Two-sided bounds on the four lowest S levels of charges −2, −1, +3 with masses 2, 1, ∞

Particles 1, 2 and 3 have charges −2, −1, +3 and masses 2, 1, ∞, and move in continuous space. With ħ = 1,
H = p₁²/4 + p₂²/2 − 6/r₁ − 3/r₂ + 2/r₁₂,
where r₁ and r₂ are measured from particle 3.
The S sector has L = 0 and even parity. Its continuum starts at E∞ = −36, the 1s energy of the pair (1, 3). Enclose its lowest levels E₁ ≤ E₂ ≤ E₃ ≤ E₄, relative to the binding energies Bₖ = E∞ − Eₖ.

Bounds and the final ranges are rounded outwards (lower ends down, upper ends up). Gaps, shortfalls and percentages in the text come from the printed numbers, unless stated otherwise.

Dropping the repulsion. Removing the positive term 2/r₁₂ lowers every level and leaves the hydrogenic energies −36/n₁² − 4.5/n₂², of which those with both particles above 1s lie in the continuum. So E₁ ≥ −40.50000 (1s1s), E₂ ≥ −37.12500 (1s2s), E₃ ≥ −36.50000 (1s3s), E₄ ≥ −36.28125 (1s4s) and E₅ ≥ −36.18000 (1s5s). Particle 1's orbital is named first. The radial functions begin 1s ∝ exp(−12r₁), 1s ∝ exp(−3r₂), 2s ∝ (1 − 1.5r₂) exp(−1.5r₂), 3s ∝ (1 − 2r₂ + (2/3)r₂²) exp(−r₂) and 4s ∝ (1 − 2.25r₂ + 1.125r₂² − 0.141r₂³) exp(−0.75r₂).

Bazley's projection. Part of the repulsion can be put back: summed over the lowest j of these states, Cauchy–Schwarz gives 1/r₁₂ ≥ Σ |m⟩(D⁻¹)ₘₙ⟨n| with Dₘₙ = ⟨m|r₁₂|n⟩. For 1s1s, 1s2s, 1s3s and 1s4s,
D ≈ [0.520, −0.182, −0.0792, −0.0479; −0.182, 2.01, −0.616, −0.261; −0.0792, −0.616, 4.50, −1.27; −0.0479, −0.261, −1.27, 8.00],
2D⁻¹ ≈ [4.02, 0.416, 0.145, 0.0606; 0.416, 1.10, 0.176, 0.0662; 0.145, 0.176, 0.495, 0.0852; 0.0606, 0.0662, 0.0852, 0.266],
whose diagonal keeps 72%, 76%, 76% and 72% of their mean repulsions 5.57, 1.45, 0.651 and 0.368. Adding such a matrix, unrounded, to the j energies and diagonalizing gives the bounds below, for some of the j tried. States left out keep their energies, and are named in brackets where they set a bound.
j | up to | E₁ ≥ | E₂ ≥ | E₃ ≥ | E₄ ≥ | E₅ ≥
1 | 1s1s | −37.12500 (1s2s) | −36.65138 | −36.50000 (1s3s) | −36.28125 (1s4s) | −36.18000 (1s5s)
2 | 1s2s | −36.73015 | −36.50000 (1s3s) | −36.28125 (1s4s) | −36.18000 (1s5s) | −36.12500 (1s6s)
4 | 1s4s | −36.72887 | −36.18000 (1s5s) | −36.14930 | −36.12500 (1s6s) | −36.09184 (1s7s)
5 | 1s5s | −36.72853 | −36.14930 | −36.12500 (1s6s) | −36.09184 (1s7s) | −36.07032 (1s8s)
6 | 1s6s | −36.72833 | −36.14930 | −36.09184 (1s7s) | −36.07032 (1s8s) | −36.06242
10 | 1s10s | −36.72798 | −36.14930 | −36.06242 | −36.03720 (1s11s) | −36.03408
11 | 1s11s | −36.72795 | −36.14930 | −36.06242 | −36.03408 | −36.03125 (1s12s)
12 | 1s12s | −36.72792 | −36.14930 | −36.06242 | −36.03408 | −36.02663 (1s13s)
13 | 1s13s | −36.72789 | −36.14930 | −36.06242 | −36.03408 | −36.02296 (1s14s)
14 | 1s14s | −36.72788 | −36.14930 | −36.06242 | −36.03408 | −36.02143
16 | 1s16s | −36.72785 | −36.14930 | −36.06242 | −36.03408 | −36.02143

Temple and Lehmann. Take the bound on E₅, rounded down, as ρ = −36.0215. No level lies between E₄ and ρ, so (H − E₄)(H + 36.0215) ≥ 0. Any ψ with ⟨H⟩ < −36.0215 and variance σ² then gives E₄ ≥ ⟨H⟩ − σ²/(−36.0215 − ⟨H⟩). Temple's bound uses the fourth Rayleigh–Ritz function, and Lehmann's the function that maximizes the right-hand side, among
ψ = P(Ω) exp(−12r₁ − 0.19r₂) + P(Ω − 2) exp(−12r₁ − 1.5r₂) + P(Ω − 1) exp(−14r₁ − 14r₂),
where each P(n) is any polynomial of degree n in r₁, r₂, r₁₂ (absent for n < 0). For φ = exp(−12r₁ − 0.19r₂), with θᵢ the angle at particle i,
Hφ/φ ≈ −36.018 − 2.81/r₂ + 2/r₁₂,
[H, r₁₂]φ/φ ≈ −1.5/r₁₂ + 6 cos θ₁ + 0.19 cos θ₂,
so a factor 1 + (4/3)r₁₂ cancels φ's pole at r₁₂ = 0. The table gives the Ritz upper bound, that function's variance, the two lower bounds, and the gap from Lehmann to Ritz.
Ω | terms | Ritz | σ² | Temple | Lehmann | gap/B₄ | seconds
1 | 5 | 11.833 | 4610 | – | – | – | 0.01
2 | 15 | −35.972 | 3.35 | – | – | – | 0.02
3 | 34 | −36.0298 | 0.0270 | −39.3 | −36.0377 | 0.25 | 0.06
4 | 65 | −36.03155 | 0.00851 | −36.88 | −36.0343 | 0.086 | 0.2
5 | 111 | −36.03178 | 4.92e-4 | −36.080 | −36.0334 | 0.051 | 0.3
6 | 175 | −36.03179 | 8.38e-5 | −36.0400 | −36.03223 | 0.014 | 1
7 | 260 | −36.031797 | 3.41e-6 | −36.03213 | −36.031857 | 0.0019 | 3
Up to Ω = 2 the Ritz value exceeds −36.0215, so no lower bound is given. Interval arithmetic certifies −36.031857 ≤ E₄ ≤ −36.031797, and the upper bound gives the scale B₄ ≈ 0.03180.

A certificate of 11 terms:
ψ = (1 − 0.61r₂ + 0.1r₂² − 0.0043r₂³) exp(−12r₁ − 0.19r₂) + (−0.84 − 0.78r₂ + 0.019r₁₂) exp(−12r₁ − 1.5r₂) + (−0.4r₂ − 2.4r₂² + 3.6r₂r₁₂ + 0.85r₁r₁₂) exp(−14r₁ − 14r₂)
has ⟨H⟩ ≈ −36.03021 and σ² ≈ 6.69e-5. Subtracting 6.69e-5/0.00871 gives E₄ ≥ −36.0379, which is 0.19 B₄ short of the upper bound. Refitting without each term in turn, with unrounded coefficients, multiplies the shortfall by 1.6, 1.9, 2.4, 3.4, 1.4, 1.3, 1.0, 1.0, 1.0, 1.0, 1.0. With so few terms the bound is still weaker than Bazley's −36.03408.

Lehmann's bound on E₄ at Ω = 5, with other proved values of ρ, each rounded down, and its shortfall from the upper bound −36.031797:
level that ρ bounds, and how | ρ | E₄ ≥ | shortfall/B₄
E₅, Bazley, j = 11 | −36.03125 | −36.056 | 0.76
E₅, as above | −36.0215 | −36.0334 | 0.050

Level 3. The lower bound on E₄, rounded down, now serves as ρ = −36.0319, with
ψ = P(Ω) exp(−12r₁ − 0.26r₂) + P(Ω − 2) exp(−12r₁ − 1.8r₂) + P(Ω − 1) exp(−14r₁ − 14r₂). Its first term has Hφ/φ ≈ −36.0338 − 2.74/r₂ + 2/r₁₂.
Ω | terms | Ritz | σ² | Temple | Lehmann | gap/B₃ | seconds
1 | 5 | −0.077 | 436 | – | – | – | 0.01
2 | 15 | −36.0525 | 0.0515 | −38.6 | −36.080 | 0.48 | 0.02
3 | 34 | −36.0564 | 0.01526 | −36.68 | −36.0588 | 0.042 | 0.04
4 | 65 | −36.05684 | 0.00360 | −36.21 | −36.05715 | 0.0055 | 0.1
5 | 111 | −36.05686 | 2.72e-4 | −36.068 | −36.05709 | 0.0040 | 0.5
6 | 175 | −36.05686 | 3.55e-5 | −36.0583 | −36.05699 | 0.0023 | 1
7 | 260 | −36.056861 | 3.15e-6 | −36.05699 | −36.056890 | 5.1e-4 | 3
Up to Ω = 1 the Ritz value exceeds −36.0319, so no lower bound is given. So −36.056890 ≤ E₃ ≤ −36.056861, and the upper bound gives the scale B₃ ≈ 0.05686.

A certificate of 10 terms:
ψ = (1 − 0.816r₂ + 0.203r₂² − 0.0136r₂³) exp(−12r₁ − 0.26r₂) + (−0.954 − 0.884r₂) exp(−12r₁ − 1.8r₂) + (−0.0457 − 0.24r₂ − 1.78r₂² − 1.08r₁r₂) exp(−14r₁ − 14r₂)
has ⟨H⟩ ≈ −36.04207 and σ² ≈ 1.702e-4. Subtracting 1.702e-4/0.01017 gives E₃ ≥ −36.0589, which is 0.036 B₃ short of the upper bound. Refitted without each term in turn, the shortfall grows by factors of 2.1, 2.9, 4.9, 9.4, 2.2, 1.5, 1.1, 1.0, 1.0, 1.0.

Where the slack in E₃ is. By quadrature, each range of the larger distance holds these shares of the Ritz function's probability and variance:
max(r₁, r₂) | probability at Ω = 5 | σ² at Ω = 2 | σ² at Ω = 5
below 0.04 | < 0.1% | 2.3% | 11.0%
0.04 to 0.7 | 0.6% | 96.2% | 82.6%
0.7 to 10 | 18.7% | 1.4% | 5.9%
10 to 30 | 80.6% | 0.1% | 0.4%
above 30 | 0.1% | < 0.1% | 0.1%

Level 2. The lower bound on E₃, rounded down, now serves as ρ = −36.0569, with
ψ = P(Ω) exp(−12r₁ − 0.85r₂) + P(Ω − 2) exp(−12r₁ − 3.2r₂) + P(Ω − 1) exp(−14r₁ − 14r₂). Its first term has Hφ/φ ≈ −36.361 − 2.15/r₂ + 2/r₁₂.
Ω | terms | Ritz | σ² | Temple | Lehmann | gap/B₂ | seconds
1 | 5 | −36.02 | 1.27 | – | – | – | 0.01
2 | 15 | −36.119 | 0.360 | −42.0 | −36.38 | 2.0 | 0.02
3 | 34 | −36.128 | 0.0468 | −36.79 | −36.190 | 0.48 | 0.06
4 | 65 | −36.1293 | 0.00489 | −36.197 | −36.1344 | 0.039 | 0.2
5 | 111 | −36.12945 | 4.18e-4 | −36.1353 | −36.12993 | 0.0037 | 0.6
6 | 175 | −36.129457 | 3.20e-5 | −36.12990 | −36.129530 | 5.6e-4 | 2
7 | 260 | −36.1294579 | 4.25e-6 | −36.129517 | −36.129481 | 1.8e-4 | 4
Up to Ω = 1 the Ritz value exceeds −36.0569, so no lower bound is given. So −36.129481 ≤ E₂ ≤ −36.1294579, and the upper bound gives the scale B₂ ≈ 0.1295.

A certificate of 9 terms:
ψ = (1 − 1.1r₂ + 0.5r₂² − 0.1r₂³) exp(−12r₁ − 0.85r₂) + (−0.83 − 1.2r₂ + 0.12r₁₂) exp(−12r₁ − 3.2r₂) + (1.4r₂r₁₂ + 0.55r₁r₁₂) exp(−14r₁ − 14r₂)
has ⟨H⟩ ≈ −36.1204 and σ² ≈ 0.006955. Subtracting 0.006955/0.0635 gives E₂ ≥ −36.23, which is 0.78 B₂ short of the upper bound. Refitted without each term in turn, the shortfall grows by factors of 1.4, 1.4, 1.4, 2.2, 1.3, 1.3, 1.2, 1.1, 1.0. With so few terms the bound is still weaker than Bazley's −36.14930.

What mattered for E₂. With the space at Ω = 5 restricted in one way at a time, the unrounded bounds lie this far from the unrounded Ritz value at Ω = 7, in units of B₂:
restriction | terms | Ritz above | Lehmann below
full space | 111 | 4.5e-5 | 0.0036
without exp(−12r₁ − 3.2r₂) | 91 | 3.0e-4 | 0.060
without exp(−14r₁ − 14r₂) | 76 | 7.8e-5 | 0.059
no r₁₂ in P | 46 | 0.0066 | 0.23
even powers of r₁₂ in P | 69 | 5.9e-4 | 0.22
P linear in r₁₂ | 77 | 1.4e-4 | 0.15
P quadratic in r₁₂ | 96 | 4.8e-5 | 0.024
exact cusps for each exponential | 68 | 1.9e-4 | 0.051

Level 1. The lower bound on E₂, rounded down, now serves as ρ = −36.13, with
ψ = P(Ω) exp(−12r₁ − 1.7r₂) + P(Ω − 1) exp(−20r₁ − 20r₂). Its first term has Hφ/φ ≈ −37.445 − 1.3/r₂ + 2/r₁₂.
Ω | terms | Ritz | σ² | Temple | Lehmann | gap/B₁ | seconds
0 | 1 | −36.353 | 4.59 | −57 | −57 | 38 | 0.01
1 | 5 | −36.508 | 1.59 | −40.8 | −39.4 | 5.4 | 0.01
2 | 14 | −36.534 | 0.630 | −38.1 | −37.00 | 0.87 | 0.02
3 | 30 | −36.536 | 0.250 | −37.16 | −36.69 | 0.29 | 0.05
4 | 55 | −36.537 | 0.0808 | −36.74 | −36.571 | 0.063 | 0.2
6 | 140 | −36.5372 | 0.00419 | −36.548 | −36.5384 | 0.0022 | 1
8 | 285 | −36.537212 | 1.32e-4 | −36.53754 | −36.537239 | 5.0e-5 | 6
At Ω = 2, by the unrounded values, Lehmann gives up about 0.043 in ⟨H⟩ to cut σ² from 0.630 to 0.183. So −36.537239 ≤ E₁ ≤ −36.537212, and the upper bound gives the scale B₁ ≈ 0.5372.

A certificate of 8 terms:
ψ = (1 + 0.66r₁₂ + r₂² − r₁r₂ + r₁r₁₂ − 0.51r₁₂² + 0.11r₁₂³) exp(−12r₁ − 1.7r₂) + (17r₁r₁₂) exp(−20r₁ − 20r₂)
has ⟨H⟩ ≈ −36.516 and σ² ≈ 0.163. Subtracting 0.163/0.386 gives E₁ ≥ −36.94, which is 0.75 B₁ short of the upper bound. Refitted without each term in turn, the shortfall grows by factors of 5.7, 2.1, 5.5, 1.3, 1.3, 1.7, 1.4, 1.6. With so few terms the bound is still weaker than Bazley's −36.72785.

Uncertified moments of three trial functions for E₁, where a cusp is the mean logarithmic slope of ψ at contact:
function | Ritz, Ω = 2 | Lehmann, Ω = 2 | Ritz, Ω = 8
⟨r₁⟩ | 0.1252 | 0.1251 | 0.1252
⟨r₂⟩ | 1.359 | 1.676 | 1.398
⟨r₁₂⟩ | 1.368 | 1.682 | 1.407
⟨1/r₁₂⟩ | 1.085 | 0.8223 | 1.074
cusp in r₁ (Kato's value: −12) | −12.00 | −12.00 | −12.00
cusp in r₂ (Kato's value: −3) | −4.891 | −3.324 | −3.044
cusp in r₁₂ (Kato's value: 4/3) | 0.905 | 0.854 | 1.33

Bazley's slack. At j = 16, with an eigenvector of about 0.862 1s1s − 0.504 1s2s − 0.052 1s3s − 0.027 1s4s + …, the bound E₁ ≥ −36.72785 falls short of the best upper bound by 0.35 B₁. By the unrounded bounds, adding the single state 2s2s recovers 0.012% of the shortfall, 2p2p 1.6%, 2s3s 0.0016%, 2p3p 0.099%, 3s2s 0.0018% and 3p2p 0.24%. These gains needn't add, and these states together recover 2.3%.

What follows. Far out, particle 2 feels −1/r, so B = 0.5/ν² defines an effective quantum number ν. The last 3 columns show how far each lower bound falls short of the best upper one, divided by that level's scale.
k | Bₖ | ν | no repulsion | Bazley | Lehmann
1 | 0.537212 to 0.537239 | 0.964 to 0.965 | 7.4 | 0.35 | 5.0e-5
2 | 0.1294579 to 0.1294810 | 1.965 to 1.966 | 7.7 | 0.15 | 1.8e-4
3 | 0.056861 to 0.056890 | 2.964 to 2.966 | 7.8 | 0.098 | 5.1e-4
4 | 0.031797 to 0.031857 | 3.961 to 3.966 | 7.8 | 0.072 | 0.0019